A Delsarte–Yudin test of the axes through the roots of E₆ as a ground state of 1/r⁴ on ℝP⁵

N = 36 undirected axes in ℝ⁶ act as classical particles. Two at an angle θ have the distance r = sin θ. The energy E sums 1/r⁴ over all 630 pairs, and E₀ is its minimum. The candidate is the axes through the roots of E₆, normalized.

Bounds are rounded outwards (lower ones down, upper ones up).

The Coxeter number is 12, so there are 6 × 12 roots. Each has its negative, 2 × 12 − 4 = 20 roots at 60°, as many at 120°, and the rest at 90°. Opposite points share an axis, so the counts at ± each inner product are added and halved.

With t = cos²θ, a pair has f(t) = 1/(1 − t)². The zonal polynomials of ℝP⁵ are P₁ = (6t − 1)/5, P₂ = (80t² − 48t + 3)/35, P₃ = (112t³ − 120t² + 30t − 1)/21, … Decimals are calculated from unrounded values, and then rounded.
t | partners n | f | P₁ | P₂ | P₃
0 | 15 | 1 | −1/5 | 3/35 | −1/21
1/4 | 20 | 16/9 | 1/10 | −4/35 | 1/28
So E/N = ½ Σ n f = 455/18. The candidate's structure factors S_k = 1 + Σ n P_k are S₁ = 0, S₂ = 0, S₃ = 1, so it's a 2-design. Any configuration's S_k are sums of squares, and for h = Σ c_k P_k,
2E/N = 36c₀ − h(1) + Σ n (f − h) + Σ_(k≥1) c_k S_k.
A bound needs h ≤ f and c₁, c₂, … ≥ 0.

Equality needs h to touch f at each of the candidate's values of t, tangentially except at 0. That takes degree 2, which the design's strength covers. The divided differences of f at 0, 1/4, 1/4 are
order 0: 1, 16/9, 16/9
order 1: 28/9, 128/27
order 2: 176/27
Newton's products expand as
t = 1/6 + (5/6) P₁
t(t − 1/4) = 1/48 + (7/24) P₁ + (7/16) P₂
So h = 134/81 + (364/81) P₁ + (77/27) P₂. The slack f − h = (16/27)t(t − 1/4)²(14 − 11t)/(1 − t)² is nonnegative on [0, 1).

Hence E₀/N ≥ (36c₀ − h(1))/2 = (36 × 134/81 − 9)/2. Both slack sums vanish exactly on the candidate, so it is a ground state, and 25.2777 ≤ E₀/N ≤ 25.2778. Newton's products have no negative coefficient on P₁, P₂, …, so the proof works for every f with nonnegative derivatives: the candidate is universally optimal in Cohn and Kumar's sense.

Lower degrees give 23.8 (degree 1, contacts at 0.143).